Choosing operators to bound an observable: 4 electrons in 5 orbitals of vinylborane with its H4–C1–C2–B dihedral at 88°

Vinylborane (C₂H₅B, SMILES C=CB, with its heavy atoms numbered from the left), turned about its C1–C2 bond so that the dihedral H4–C1–C2–B is 88° (from 0°). Bond lengths in Å: C1–C2 1.33; C2–B 1.54; B–H8 1.17. We keep 4 electrons in 5 localized RHF/6-31G* orbitals, and freeze the other 18. Filled in the mean field: 1 = σ(B–H8), 2 = π(C2–B). Empty: 3 = π*(C2–B), 4 = π*(C1–C2), 5 = σ*(B–H8).

Let a_p and b_p remove an up and a down electron from orbital p, and E_pq = a_p†a_q + b_p†b_q. Then H = Σ h_pq E_pq + ½ Σ (pq|rs) (E_pq E_rs − δ_qr E_ps) is defined by these rounded integrals, with h_pq = h_qp and (pq|rs) = (qp|rs) = (rs|pq). Any others are set to zero. That can drop small repulsion integrals, apart from their mean field, which we add to h. With that and the rounding, this H is only a model of the active space. Energies are in millihartree.
h11 = −1665, h22 = −1228, h33 = −1101, h44 = −908, h55 = −834, h12 = 1, h13 = −7, h14 = −20, h15 = −18, h23 = 54, h24 = 79, h25 = 5, h34 = −7, h35 = 2, h45 = 24
(11|11) = 635, (11|22) = 254, (11|33) = 378, (11|44) = 181, (11|55) = 593, (22|22) = 428, (22|33) = 351, (22|44) = 353, (22|55) = 269, (33|33) = 436, (33|44) = 258, (33|55) = 393, (44|44) = 536, (44|55) = 195, (55|55) = 601
(12|12) = 5, (13|13) = 29, (14|14) = 3, (15|15) = 138, (23|23) = 77, (24|24) = 36, (25|25) = 5, (34|34) = 8, (35|35) = 26
(11|12) = 6, (11|13) = 3, (11|14) = 24, (11|15) = −53, (11|23) = −65, (11|24) = −21, (11|25) = −5, (11|34) = 4, (11|45) = −2, (22|12) = −2, (22|13) = 2, (22|14) = −3, (22|15) = 38, (22|23) = 64, (22|24) = −38, (22|25) = 2, (22|34) = −23, (22|35) = 4, (33|13) = 3, (33|14) = 8, (33|15) = 67, (33|23) = −35, (33|24) = −33, (33|34) = −6, (33|35) = 2, (33|45) = 4, (44|12) = −5, (44|13) = −2, (44|14) = −18, (44|15) = 24, (44|23) = 66, (44|24) = 45, (44|25) = 4, (44|34) = 2, (44|45) = 6, (55|12) = 5, (55|13) = 2, (55|14) = 21, (55|15) = −51, (55|23) = −65, (55|24) = −21, (55|25) = −4, (55|34) = 4
(12|13) = −11, (12|15) = −2, (12|24) = −2, (12|25) = 4, (12|35) = −9, (13|14) = 2, (13|15) = −2, (13|25) = −9, (13|35) = 24, (14|15) = −3, (14|23) = −6, (14|24) = −4, (15|23) = −15, (15|24) = −4, (15|25) = 3, (15|45) = 7, (23|24) = −11, (23|25) = 2, (23|34) = −16, (23|45) = −2, (24|34) = 13, (24|45) = 2, (25|35) = −10

E₀ is the lowest energy of this finite-basis H for 4 electrons with total spin 0. ⟨H⟩ is linear in the moments γ_pq = ⟨E_pq⟩ and Γ(pq|rs) = ⟨E_pq E_rs⟩ − δ_qr γ_ps, the spin-free one- and two-electron reduced density matrices (RDMs). As H is real, we can take the state to be real, with γ_pq = γ_qp and Γ(pq|rs) = Γ(rs|pq) = Γ(qp|sr). Minimizing ⟨H⟩ over all values of the moments that meet a chosen set of necessary conditions is a semidefinite program, and gives a lower bound (the variational 2-RDM method, or bootstrap).

Our operators are the excitations E_pq, the triplet excitations M_pq = √6 b_p†a_q, the singlet pairs S_pq = b_q a_p + b_p a_q, the triplet pairs T_pq = √6 a_q a_p, the hole pairs S† and T†, and c_p = √2 a_p and c†. The square roots only clear fractions. Averaging a state over all directions of its spin leaves γ and Γ unchanged, so we always do so, for trial states too. Then γ and Γ determine the averages of our operators' products. Normal ordering gives
⟨E_pq†E_rs⟩ = δ_pr γ_qs + Γ(qp|rs)
⟨M_pq†M_rs⟩ = 3δ_pr γ_qs − Γ(qp|rs) − 2Γ(qs|rp)
⟨S_pq†S_rs⟩ = Γ(pr|qs) + Γ(ps|qr)
⟨T_pq†T_rs⟩ = Γ(pr|qs) − Γ(ps|qr)
For holes, add 2δ_pq w_rs + 2δ_rs w_pq − δ_ps w_rq − δ_rq w_ps to each Γ(pq|rs), where w = δ − γ.

The N-representability conditions that we impose are:
- Sum rules, two for the number of electrons and one for the total spin: Σ γ_pp = 4, Σ_r Γ(pq|rr) = 3γ_pq and Σ_r Γ(pr|rq) = 0.
- Box bounds: 0 ≤ γ_pp ≤ 2, 0 ≤ Γ(pp|qq) ≤ 4, and any other γ is within ±1 and Γ within ±2.
- ⟨A†A⟩ ≥ 0 for each single operator A above.
- The square O†O has ⟨O†O⟩ ≥ 0 for every real combination O of the operators in a chosen basis, so that their moment matrix ⟨A†B⟩ is positive semidefinite. It has a block for each type of operator, and the constant 1 counts as type E. Complete blocks give the P (S, T), Q (S†, T†) and G (E, M) conditions.

This H is small enough to diagonalize, so we do that first. To make a trial state, we take the main kets of the exact lowest state, and optimize and round their amplitudes. This trial state, which we don't normalize, gives an upper bound. In its kets, pq creates the singlet pair a_p†b_q† + a_q†b_p†, and pp creates a_p†b_p†.
ψ = 200|11 22⟩ − 22|11 33⟩ − 17|11 44⟩ − 16|22 55⟩ + 6|11 24⟩ + 5|11 34⟩ − 4|11 23⟩ − 4|22 33⟩ − 2|12 35⟩ + 2|14 23⟩ + 2|33 55⟩ − |12 44⟩ + |15 24⟩ + |22 45⟩ + |44 55⟩
Its energy is U ≈ −3741.672, and its correlation energy, counted from its first ket, is 25. The orbitals hold 1.99, 1.96, 0.03, 0.02 and 0.01 electrons, each rounded separately. By the gap we mean U minus the lower bound, and by a gain or loss a rise or fall of the lower bound. We also solve with complete blocks beforehand, and use that bound and E₀ to judge our progress and decide when to stop.

We want to bound X = γ55 in the lowest state with this number and spin. It is the number of electrons in orbital 5, and is 0.0132 in ψ. That lowest state has ⟨H⟩ ≤ U, so we add that to the conditions, and find the least and the greatest X that they allow. We start from the 78 operators that come nearest to annihilating ψ, add 4 by a greedy search for the energy's bound, and drop 29 that add little to it. That gives this basis:
Block E: E14, E15, E23, E24, E25, E33, E41, E44, E51, E55
Block M: all but M32, M41, M42, M51, M52 and M55
Block S: all but S11 and S12
Block S†: S11†, S14†, S15†
Block T: all but T12 and T45

We first find the interval that complete blocks allow, so that we can stop if ours gets nearly as narrow. At each step we look for single operators or groups of up to three that would rule out the solution at either end, and shortlist them by cheap estimates that use ψ. We try each candidate by solving for both ends again, and keep the one that narrows the interval most per operator. Those that we show or work through are picked afterwards: the winner, the best for each end and for the energy, and a sample that favours the better ones. We give each with the lowest eigenvalue that its block would have at each end's solution, and with what it would gain for the energy's own lower bound. The ends are rounded outwards, and their rises and falls follow from the rounded ends. Choices are made before rounding, and ties or very near ties are broken arbitrarily. Gains, losses and computed bounds follow from the rounded gaps, so a very small gain or loss shows as zero. Moments, matrix entries, weights and other diagnostics are each rounded from unrounded values, so they can disagree in the last digits, or show as zero when small. Numbers are computed in floating point unless they are called proved. Proved bounds are also rounded outwards, and the proof rounds U up. By the minimizer we mean the optimal moments, taken near their analytic centre if they aren't unique.

Step 1. Now 0.000 ≤ X ≤ 0.274, and the gap is 38.3. We try 25 candidates, and show 9.
The solution with the greatest X has Γ(13|25) = 0.87 (0.02 in ψ; coefficient −18 in ⟨H⟩, counting every term with this moment) and Γ(15|15) = −0.71 (−0.16 in ψ; coefficient 138 in ⟨H⟩). For A = M23, B = M15 and C = M51,
⟨A†A⟩ = 3γ33 − 2Γ(22|33) − Γ(23|32) = 0.17
⟨A†B⟩ = −2Γ(12|35) − Γ(15|32) = 0.08, ⟨B†B⟩ = 3γ55 − 2Γ(11|55) − Γ(15|51) = 0.72
⟨A†C⟩ = −2Γ(13|25) − Γ(15|23) = −1.65, ⟨B†C⟩ = −3Γ(15|15) = 2.13, ⟨C†C⟩ = 3γ11 − 2Γ(11|55) − Γ(15|51) = 4.96
So O = A − 0.8B + 0.6C has ⟨O†O⟩ = −1.7, against 1.7 in ψ.
add | eigenvalue at the least X | at the greatest | rise of the least X | fall of the greatest | gain for the energy
M32, M41, M42 | −0.60 | −1.8 | 0.000 | 0.053 | 10.9
M32, M41, M51 | −0.49 | −2.3 | 0.000 | 0.065 | 15.3
M42 | −0.38 | −0.85 | 0.000 | 0.019 | 2.0
M51 | −0.060 | −1.1 | 0.000 | 0.036 | 9.7
S11 | −0.13 | −0.76 | 0.000 | 0.117 | 13.4
S22† | −0.024 | −0.0081 | 0.000 | 0.001 | 0.3
S23† | −0.074 | −0.010 | 0.000 | 0.001 | 0.3
S55† | 0.0062 | −0.54 | 0.000 | 0.084 | 8.1
T12 | −0.18 | −0.51 | 0.000 | 0.004 | 1.7
We keep S11, which takes a singlet pair from σ(B–H8).

Step 2. Now 0.000 ≤ X ≤ 0.157, and the gap is 24.87. We try 24 candidates, and show 9.
The solution with the greatest X has Γ(23|52) = 0.041 (0.00 in ψ; coefficient 4 in ⟨H⟩), Γ(23|23) = −0.286 (−0.21 in ψ; coefficient 77 in ⟨H⟩), Γ(25|52) = −0.076 (−0.01 in ψ; coefficient 5 in ⟨H⟩), γ22 = 1.81, γ33 = 0.055, γ35 = −0.001, γ55 = 0.157, Γ(23|25) = −0.01 and Γ(23|32) = −0.008. For O = E23 − 0.4 E25 + 0.16 E32,
⟨O†O⟩ = [γ33 + Γ(23|32)] + 0.16[γ55 + Γ(25|52)] + 0.0256[γ22 + Γ(23|32)] − 0.8[γ35 + Γ(23|52)] + 0.32Γ(23|23) − 0.128Γ(23|25) = 0.0470 + 0.0130 + 0.0461 − 0.0320 − 0.0915 + 0.0013 = −0.0161, against 0.0089 in ψ.
add | at the least | at the greatest | rise | fall | energy
E11 | −0.033 | −0.033 | 0.000 | 0.002 | 0.42
E22 | −0.032 | −0.033 | 0.000 | 0.002 | 0.31
E32 | −0.074 | −0.058 | 0.000 | 0.006 | 2.27
M41 | −0.32 | −0.38 | 0.000 | 0.006 | 1.12
S12 | −0.26 | −1.0 | 0.000 | 0.050 | 9.89
S12†, S35† | −0.000001 | −0.51 | 0.000 | 0.013 | 2.67
S12†, S35†, S44† | −0.039 | −0.65 | 0.000 | 0.016 | 3.28
S22†, S33† | −0.070 | −0.0024 | 0.000 | 0.000 | 0.73
S33† | −0.014 | −0.00067 | 0.000 | 0.000 | 0.17
We keep S12, which takes a singlet pair from σ(B–H8) and π(C2–B).

Step 3. Now 0.0006 ≤ X ≤ 0.1065, and the gap is 14.98. We try 25 candidates, and show 7.
The solution with the least X has Γ(22|22) = 1.91 (1.95 in ψ). For A = S22†, B = S33† and C = S44†,
⟨A†A⟩ = 4 − 4γ22 + 2Γ(22|22) = 0.057
⟨A†B⟩ = 2Γ(23|23) = −0.56, ⟨B†B⟩ = 4 − 4γ33 + 2Γ(33|33) = 3.89
⟨A†C⟩ = 2Γ(24|24) = −0.38, ⟨B†C⟩ = 2Γ(34|34) = 0.05, ⟨C†C⟩ = 4 − 4γ44 + 2Γ(44|44) = 3.81
So O = A + 0.1B + 0.1C has ⟨O†O⟩ = −0.053, against 0.0078 in ψ.
add | at the least | at the greatest | rise | fall | energy
E11, E22 | −0.052 | −0.11 | 0.0004 | 0.0471 | 4.30
E11, E22, E32 | −0.091 | −0.14 | 0.0019 | 0.0600 | 8.36
E31 | −0.013 | −0.015 | 0.0000 | 0.0004 | 0.12
E32 | −0.058 | −0.085 | 0.0008 | 0.0095 | 2.56
S22†, S33†, S44† | −0.093 | −0.10 | 0.0005 | 0.0058 | 1.64
S23† | −0.031 | −0.00027 | 0.0001 | 0.0000 | 0.17
T12†, T24†, T34† | −0.0019 | 0.038 | 0.0000 | 0.0000 | 0.00
We keep E11 and E22.

Step 4. Now 0.0010 ≤ X ≤ 0.0594, and the gap is 10.68. We try 25 candidates, and show 5.
The solution with the greatest X has Γ(14|23) = 0.29 (0.04 in ψ; coefficient −12 in ⟨H⟩), γ22 = 1.90, γ33 = 0.07, γ44 = 0.030, Γ(14|32) = 0.005, Γ(14|41) = −0.019, Γ(23|23) = −0.33 and Γ(23|32) = 0.01. For O = E14 − 0.6 E23 − 0.3 E32,
⟨O†O⟩ = [γ44 + Γ(14|41)] + 0.36[γ33 + Γ(23|32)] + 0.09[γ22 + Γ(23|32)] − 1.2Γ(14|32) − 0.6Γ(14|23) + 0.36Γ(23|23) = 0.011 + 0.029 + 0.172 − 0.006 − 0.174 − 0.119 = −0.087, against 0.091 in ψ.
add | at the least | at the greatest | rise | fall | energy
E13, E42 | −0.038 | −0.062 | 0.0002 | 0.0027 | 1.01
E32 | −0.060 | −0.10 | 0.0015 | 0.0129 | 4.06
M32, M51 | −0.062 | −0.16 | 0.0003 | 0.0088 | 1.82
S22†, S23†, S33† | −0.051 | −0.030 | 0.0003 | 0.0008 | 0.44
S22†, S33†, S44† | −0.062 | −0.047 | 0.0004 | 0.0012 | 0.96
We keep E32, which moves an electron from π(C2–B) to π*(C2–B).

Step 5. Now 0.0025 ≤ X ≤ 0.0465, and the gap is 6.62. We try 25 candidates, and show 9.
The solution with the greatest X has Γ(15|15) = −0.29 (−0.16 in ψ; coefficient 138 in ⟨H⟩) and Γ(13|25) = 0.17 (0.02 in ψ; coefficient −18 in ⟨H⟩). For A = M15, B = M51 and C = M32,
⟨A†A⟩ = 3γ55 − 2Γ(11|55) − Γ(15|51) = 0.104
⟨A†B⟩ = −3Γ(15|15) = 0.87, ⟨B†B⟩ = 3γ11 − 2Γ(11|55) − Γ(15|51) = 5.82
⟨A†C⟩ = −2Γ(13|25) − Γ(15|23) = −0.37, ⟨B†C⟩ = −2Γ(12|35) − Γ(15|32) = −0.01, ⟨C†C⟩ = 3γ22 − 2Γ(22|33) − Γ(23|32) = 5.72
So O = A − 0.15B + 0.1C has ⟨O†O⟩ = −0.043, against 0.078 in ψ.
add | at the least | at the greatest | rise | fall | energy
E12 | −0.00048 | −0.0049 | 0.0000 | 0.0002 | 0.04
E21 | −0.0012 | −0.0038 | 0.0000 | 0.0001 | 0.05
E35 | −0.00074 | −0.010 | 0.0000 | 0.0005 | 0.10
E42 | −0.010 | −0.027 | 0.0004 | 0.0030 | 0.96
M32, M51 | −0.019 | −0.14 | 0.0003 | 0.0063 | 1.41
M52 | −0.0020 | −0.013 | 0.0000 | 0.0005 | 0.20
S22†, S33† | −0.025 | −0.00018 | 0.0003 | 0.0000 | 0.09
S22†, S33†, S44† | −0.037 | −0.021 | 0.0004 | 0.0003 | 0.36
S22†, S33†, S55† | −0.029 | −0.061 | 0.0006 | 0.0041 | 1.18
We keep E42, which moves an electron from π(C2–B) to π*(C1–C2).

Step 6. Now 0.0029 ≤ X ≤ 0.0435, and the gap is 5.66. We try 26 candidates, and show 9.
The solution with the greatest X has Γ(15|15) = −0.28 (−0.16 in ψ; coefficient 138 in ⟨H⟩) and Γ(13|25) = 0.17 (0.02 in ψ; coefficient −18 in ⟨H⟩). For A = M15, B = M51 and C = M32,
⟨A†A⟩ = 3γ55 − 2Γ(11|55) − Γ(15|51) = 0.099
⟨A†B⟩ = −3Γ(15|15) = 0.84, ⟨B†B⟩ = 3γ11 − 2Γ(11|55) − Γ(15|51) = 5.83
⟨A†C⟩ = −2Γ(13|25) − Γ(15|23) = −0.38, ⟨B†C⟩ = −2Γ(12|35) − Γ(15|32) = −0.01, ⟨C†C⟩ = 3γ22 − 2Γ(22|33) − Γ(23|32) = 5.74
So O = A − 0.14B + 0.1C has ⟨O†O⟩ = −0.040, against 0.070 in ψ.
add | at the least | at the greatest | rise | fall | energy
E12 | −0.0023 | −0.0014 | 0.0001 | 0.0001 | 0.04
E12, E13, E31 | −0.014 | −0.041 | 0.0002 | 0.0021 | 0.60
E13 | −0.0049 | −0.0091 | 0.0001 | 0.0002 | 0.08
M32, M51 | −0.016 | −0.13 | 0.0006 | 0.0067 | 1.51
M51 | −0.0032 | −0.049 | 0.0002 | 0.0029 | 0.44
S22†, S23†, S33† | −0.033 | −0.010 | 0.0005 | 0.0001 | 0.22
S22†, S33†, S44† | −0.038 | −0.026 | 0.0006 | 0.0006 | 0.43
S22†, S33†, S55† | −0.031 | −0.061 | 0.0009 | 0.0038 | 1.31
S55† | −0.0022 | −0.033 | 0.0001 | 0.0021 | 0.44
We keep M32 and M51.

Step 7. Now 0.0035 ≤ X ≤ 0.0368, and the gap is 4.15. We try 23 candidates, and show 8.
The solution with the greatest X has Γ(11|11) = 1.95 (1.98 in ψ) and Γ(15|15) = −0.26 (−0.16 in ψ; coefficient 138 in ⟨H⟩). For A = S11†, B = S55† and C = S33†,
⟨A†A⟩ = 4 − 4γ11 + 2Γ(11|11) = 0.065
⟨A†B⟩ = 2Γ(15|15) = −0.511, ⟨B†B⟩ = 4 − 4γ55 + 2Γ(55|55) = 3.92
⟨A†C⟩ = 2Γ(13|13) = −0.25, ⟨B†C⟩ = 2Γ(35|35) = 0.04, ⟨C†C⟩ = 4 − 4γ33 + 2Γ(33|33) = 3.91
So O = A + 0.1B + 0.06C has ⟨O†O⟩ = −0.013, against 0.0085 in ψ.
add | at the least | at the greatest | rise | fall | energy
E21 | −0.00058 | −0.0024 | 0.0000 | 0.0002 | 0.03
E43 | −0.0011 | −0.0015 | 0.0000 | 0.0005 | 0.17
E52 | −0.000044 | −0.0012 | 0.0000 | 0.0002 | 0.02
M41 | −0.00062 | −0.0041 | 0.0000 | 0.0003 | 0.05
S22†, S23†, S33† | −0.029 | −0.023 | 0.0005 | 0.0002 | 0.16
S22†, S33†, S55† | −0.029 | −0.063 | 0.0010 | 0.0022 | 0.90
S33†, S55† | −0.014 | −0.018 | 0.0006 | 0.0018 | 0.71
T45 | −0.0039 | −0.0065 | 0.0000 | 0.0001 | 0.01
We keep S33† and S55†.

Step 8. Now 0.0041 ≤ X ≤ 0.0350, and the gap is 3.44. We try 26 candidates, and show 11.
The solution with the greatest X has Γ(15|15) = −0.25 (−0.16 in ψ; coefficient 138 in ⟨H⟩). For A = M15, B = M51, C = M32 and D = M41,
⟨A†A⟩ = 3γ55 − 2Γ(11|55) − Γ(15|51) = 0.10374
⟨A†B⟩ = −3Γ(15|15) = 0.7484, ⟨B†B⟩ = 3γ11 − 2Γ(11|55) − Γ(15|51) = 5.878
⟨A†C⟩ = −2Γ(13|25) − Γ(15|23) = −0.2121, ⟨B†C⟩ = −2Γ(12|35) − Γ(15|32) = −0.050, ⟨C†C⟩ = 3γ22 − 2Γ(22|33) − Γ(23|32) = 5.80
⟨A†D⟩ = −3Γ(14|15) = −0.103, ⟨B†D⟩ = −2Γ(11|45) − Γ(14|51) = −0.001, ⟨C†D⟩ = −2Γ(12|34) − Γ(14|32) = 0.01, ⟨D†D⟩ = 3γ11 − 2Γ(11|44) − Γ(14|41) = 5.82
So O = A − 0.13B + 0.035C + 0.02D has ⟨O†O⟩ = −0.00057, against 0.020 in ψ.
add | at the least | at the greatest | rise | fall | energy
E13 | −0.0011 | −0.0025 | 0.0001 | 0.0001 | 0.01
E34 | −0.0021 | −0.0022 | 0.0002 | 0.0004 | 0.12
E43 | −0.00022 | −0.00050 | 0.0001 | 0.0001 | 0.05
M41 | −0.0016 | −0.0050 | 0.0001 | 0.0003 | 0.09
M42 | −0.026 | −0.031 | 0.0004 | 0.0011 | 0.32
S22† | −0.015 | −0.035 | 0.0004 | 0.0004 | 0.19
S22†, S44† | −0.026 | −0.049 | 0.0005 | 0.0005 | 0.22
S23† | −0.021 | −0.023 | 0.0004 | 0.0006 | 0.21
S45† | −0.00014 | −0.0014 | 0.0001 | 0.0002 | 0.04
T12, T45 | −0.010 | −0.012 | 0.0002 | 0.0008 | 0.21
T45 | −0.0053 | −0.0051 | 0.0001 | 0.0000 | 0.02
We keep M42, which moves an electron from π(C2–B) to π*(C1–C2) and flips its spin.

Step 9. Now 0.0045 ≤ X ≤ 0.0339, and the gap is 3.12. We try 23 candidates, and show 9.
The solution with the greatest X has Γ(11|11) = 1.957 (1.985 in ψ) and Γ(12|13) = 0.015 (−0.001 in ψ; coefficient −22 in ⟨H⟩). For A = S11†, B = S23†, C = S55† and D = S33†,
⟨A†A⟩ = 4 − 4γ11 + 2Γ(11|11) = 0.070
⟨A†B⟩ = 2Γ(12|13) = 0.030, ⟨B†B⟩ = 2 − γ22 − γ33 + Γ(22|33) + Γ(23|32) = 0.030
⟨A†C⟩ = 2Γ(15|15) = −0.49, ⟨B†C⟩ = 2Γ(25|35) = 0.00, ⟨C†C⟩ = 4 − 4γ55 + 2Γ(55|55) = 3.93
⟨A†D⟩ = 2Γ(13|13) = −0.17, ⟨B†D⟩ = −2γ23 + 2Γ(23|33) = 0.11, ⟨C†D⟩ = 2Γ(35|35) = 0.03, ⟨D†D⟩ = 4 − 4γ33 + 2Γ(33|33) = 3.92
So O = A − 0.7B + 0.1C + 0.06D has ⟨O†O⟩ = −0.031, against 0.014 in ψ.
add | at the least | at the greatest | rise | fall | energy
E12 | −0.0010 | −0.0014 | 0.0000 | 0.0002 | 0.04
E12, E35, E53 | −0.0017 | −0.013 | 0.0001 | 0.0007 | 0.11
E12, E53 | −0.0016 | −0.012 | 0.0001 | 0.0006 | 0.09
E43 | −0.000053 | −0.00086 | 0.0000 | 0.0002 | 0.03
E54 | −0.000002 | −0.00087 | 0.0000 | 0.0001 | 0.01
M41 | −0.0015 | −0.0052 | 0.0001 | 0.0004 | 0.09
S22† | −0.012 | −0.029 | 0.0004 | 0.0004 | 0.16
S23† | −0.018 | −0.023 | 0.0003 | 0.0007 | 0.20
T12 | −0.0019 | −0.0047 | 0.0001 | 0.0004 | 0.10
We keep S23†, which puts a singlet pair into π(C2–B) and π*(C2–B).

Step 10. Now 0.0048 ≤ X ≤ 0.0332, and the gap is 2.915. We try 25 candidates, and show 8.
The solution with the greatest X has Γ(12|12) = −0.017 (0.004 in ψ; coefficient 5 in ⟨H⟩) and Γ(11|11) = 1.958 (1.985 in ψ). For A = S11†, B = S22†, C = S33† and D = S55†,
⟨A†A⟩ = 4 − 4γ11 + 2Γ(11|11) = 0.068
⟨A†B⟩ = 2Γ(12|12) = −0.035, ⟨B†B⟩ = 4 − 4γ22 + 2Γ(22|22) = 0.083
⟨A†C⟩ = 2Γ(13|13) = −0.17, ⟨B†C⟩ = 2Γ(23|23) = −0.46, ⟨C†C⟩ = 4 − 4γ33 + 2Γ(33|33) = 3.92
⟨A†D⟩ = 2Γ(15|15) = −0.49, ⟨B†D⟩ = 2Γ(25|25) = −0.03, ⟨C†D⟩ = 2Γ(35|35) = 0.03, ⟨D†D⟩ = 4 − 4γ55 + 2Γ(55|55) = 3.93
So O = A + 0.8B + 0.1C + 0.1D has ⟨O†O⟩ = −0.066, against 0.024 in ψ.
add | at the least | at the greatest | rise | fall | energy
E12, E53 | −0.0017 | −0.011 | 0.0001 | 0.0006 | 0.128
E35 | −0.00019 | −0.00052 | 0.0000 | 0.0000 | 0.007
M52 | −0.00064 | −0.0019 | 0.0000 | 0.0000 | 0.007
S13† | −0.0013 | −0.00015 | 0.0000 | 0.0000 | 0.002
S22† | −0.010 | −0.045 | 0.0002 | 0.0003 | 0.114
S22†, S44† | −0.017 | −0.057 | 0.0002 | 0.0004 | 0.120
S34† | −0.0017 | −0.0028 | 0.0001 | 0.0002 | 0.089
T12 | −0.0016 | −0.0059 | 0.0001 | 0.0004 | 0.114
We keep S22†, which puts a singlet pair into π(C2–B).

Step 11. Now 0.0050 ≤ X ≤ 0.0329, and the gap is 2.801. We try 25 candidates, and show 6.
The solution with the greatest X has Γ(14|22) = −0.09 (0.00 in ψ; coefficient −6 in ⟨H⟩) and Γ(24|42) = 0.006 (0.002 in ψ; coefficient 36 in ⟨H⟩). For A = T24, B = T34 and C = T12,
⟨A†A⟩ = Γ(22|44) − Γ(24|42) = 0.0004
⟨A†B⟩ = Γ(23|44) − Γ(24|43) = 0.000, ⟨B†B⟩ = Γ(33|44) − Γ(34|43) = 0.01
⟨A†C⟩ = Γ(12|24) − Γ(14|22) = 0.129, ⟨B†C⟩ = Γ(13|24) − Γ(14|23) = −0.15, ⟨C†C⟩ = Γ(11|22) − Γ(12|21) = 5.77
So O = A − 0.2B − 0.03C has ⟨O†O⟩ = −0.0035, against 0.0054 in ψ.
add | at the least | at the greatest | rise | fall | energy
E12, E53 | −0.0012 | −0.011 | 0.0001 | 0.0007 | 0.114
T12 | −0.0012 | −0.0062 | 0.0001 | 0.0005 | 0.105
M41 | −0.0025 | −0.0084 | 0.0001 | 0.0005 | 0.102
M52 | −0.00046 | −0.0021 | 0.0000 | 0.0001 | 0.008
S12† | −0.00067 | −0.0020 | 0.0000 | 0.0002 | 0.039
S13† | −0.00092 | −0.00067 | 0.0000 | 0.0000 | 0.001
We keep T12, which takes a triplet pair from σ(B–H8) and π(C2–B).

Step 12. Now 0.0051 ≤ X ≤ 0.0324, and the gap is 2.696. We try 25 candidates, and show 9.
The solution with the least X has this moment matrix. For A = S11†, B = S13†, C = S55† and D = S33†,
⟨A†A⟩ = 4 − 4γ11 + 2Γ(11|11) = 0.0134
⟨A†B⟩ = −2γ13 + 2Γ(11|13) = 0.00140, ⟨B†B⟩ = 2 − γ11 − γ33 + Γ(11|33) + Γ(13|31) = 0.0009
⟨A†C⟩ = 2Γ(15|15) = −0.189, ⟨B†C⟩ = 2Γ(15|35) = 0.000, ⟨C†C⟩ = 4 − 4γ55 + 2Γ(55|55) = 3.99
⟨A†D⟩ = 2Γ(13|13) = −0.128, ⟨B†D⟩ = −2γ13 + 2Γ(13|33) = 0.005, ⟨C†D⟩ = 2Γ(35|35) = 0.01, ⟨D†D⟩ = 4 − 4γ33 + 2Γ(33|33) = 3.94
So O = A − 0.8B + 0.05C + 0.03D has ⟨O†O⟩ = −0.0015, against 0.013 in ψ.
add | at the least | at the greatest | rise | fall | energy
E12, E43, E53 | −0.0011 | −0.010 | 0.0000 | 0.0009 | 0.132
E35 | −0.000005 | −0.00029 | 0.0000 | 0.0001 | 0.004
E54 | −0.000014 | −0.00052 | 0.0000 | 0.0001 | 0.014
S45† | −0.00038 | −0.0032 | 0.0000 | 0.0004 | 0.069
M41 | −0.0022 | −0.0060 | 0.0000 | 0.0004 | 0.084
M52 | −0.00054 | −0.0020 | 0.0000 | 0.0001 | 0.009
S12†, S13†, S34† | −0.0034 | −0.0047 | 0.0001 | 0.0004 | 0.088
S13† | −0.0014 | −0.00045 | 0.0000 | 0.0000 | 0.000
S44† | −0.0013 | −0.010 | 0.0000 | 0.0001 | 0.006
We keep S45†, which puts a singlet pair into π*(C1–C2) and σ*(B–H8).

Step 13. Now 0.0051 ≤ X ≤ 0.0320, and the gap is 2.627. We try 25 candidates, and show 8.
The solution with the greatest X has Γ(12|35) = 0.031 (0.007 in ψ; coefficient −18 in ⟨H⟩), γ22 = 1.944, γ33 = 0.035, Γ(12|21) = −1.922 and Γ(35|53) = −0.009. For O = E12 − 0.9 E53,
⟨O†O⟩ = [γ22 + Γ(12|21)] + 0.81[γ33 + Γ(35|53)] − 1.8Γ(12|35) = 0.0220 + 0.0211 − 0.0558 = −0.0127, against 0.024 in ψ.
add | at the least | at the greatest | rise | fall | energy
E12, E53 | −0.0011 | −0.010 | 0.0000 | 0.0007 | 0.096
E12, E54 | −0.00048 | −0.0013 | 0.0000 | 0.0003 | 0.047
E34 | −0.0011 | −0.0012 | 0.0001 | 0.0003 | 0.060
E54 | −0.000012 | −0.00057 | 0.0000 | 0.0002 | 0.014
S12†, S13† | −0.0028 | −0.0029 | 0.0001 | 0.0003 | 0.049
S13†, S34† | −0.0028 | −0.0029 | 0.0001 | 0.0002 | 0.067
S34† | −0.0015 | −0.0029 | 0.0001 | 0.0002 | 0.067
S44† | −0.0012 | −0.010 | 0.0000 | 0.0001 | 0.005
We keep E34, which moves an electron from π*(C1–C2) to π*(C2–B).

Step 14. Now 0.0052 ≤ X ≤ 0.0317, and the gap is 2.567. We try 25 candidates, and show 9.
The solution with the greatest X has Γ(12|35) = 0.031 (0.007 in ψ; coefficient −18 in ⟨H⟩), γ22 = 1.945, γ33 = 0.034, Γ(12|21) = −1.924 and Γ(35|53) = −0.010. For O = E12 − 0.9 E53,
⟨O†O⟩ = [γ22 + Γ(12|21)] + 0.81[γ33 + Γ(35|53)] − 1.8Γ(12|35) = 0.0210 + 0.0194 − 0.0558 = −0.0154, against 0.024 in ψ.
add | at the least | at the greatest | rise | fall | energy
E12, E21, E53 | −0.0016 | −0.012 | 0.0000 | 0.0010 | 0.151
E12, E53 | −0.0011 | −0.011 | 0.0000 | 0.0007 | 0.106
E13 | −0.00020 | −0.00016 | 0.0000 | 0.0000 | 0.003
E21 | −0.000007 | −0.00053 | 0.0000 | 0.0001 | 0.008
E21, E35 | −0.00016 | −0.0045 | 0.0000 | 0.0002 | 0.028
E31 | −0.000027 | −0.000068 | 0.0000 | 0.0001 | 0.004
M41 | −0.0015 | −0.0042 | 0.0000 | 0.0002 | 0.050
S12† | −0.00064 | −0.0028 | 0.0000 | 0.0002 | 0.044
S34† | −0.0014 | −0.0025 | 0.0000 | 0.0002 | 0.059
We keep E12 and E53.

We have added 18 operators. We stop here to keep the program small. A greedy search for the energy's bound, in which we allow larger groups, would have added E11, E12, E22, E32, E34, E42, E53, M32, M41, M42, M51, S11, S12, S22†, S23†, S33†, S55† and T12 instead.
basis | least X | greatest X | energy's gap
chosen for X | 0.0052 | 0.0310 | 2.461
chosen for the energy | 0.0052 | 0.0310 | 2.440
complete | 0.0057 | 0.0286 | 1.974

For a proof, we bound H + fX from below with our basis, where 1/|f| is about the multiplier of the energy condition at each end. The certificates, rounded to rational numbers and verified in exact arithmetic, prove that in every state with this number and spin:
⟨H⟩ + 670X ≥ −3738.18, so ⟨H⟩ ≤ −3741.67 gives X ≥ 0.0052.
⟨H⟩ − 270X ≥ −3750.02, so ⟨H⟩ ≤ −3741.67 gives X ≤ 0.0310.
So we have proved 0.0052 ≤ X ≤ 0.0310 in the lowest state of this H with this number and spin. The exact state from our earlier diagonalization has X ≈ 0.0138.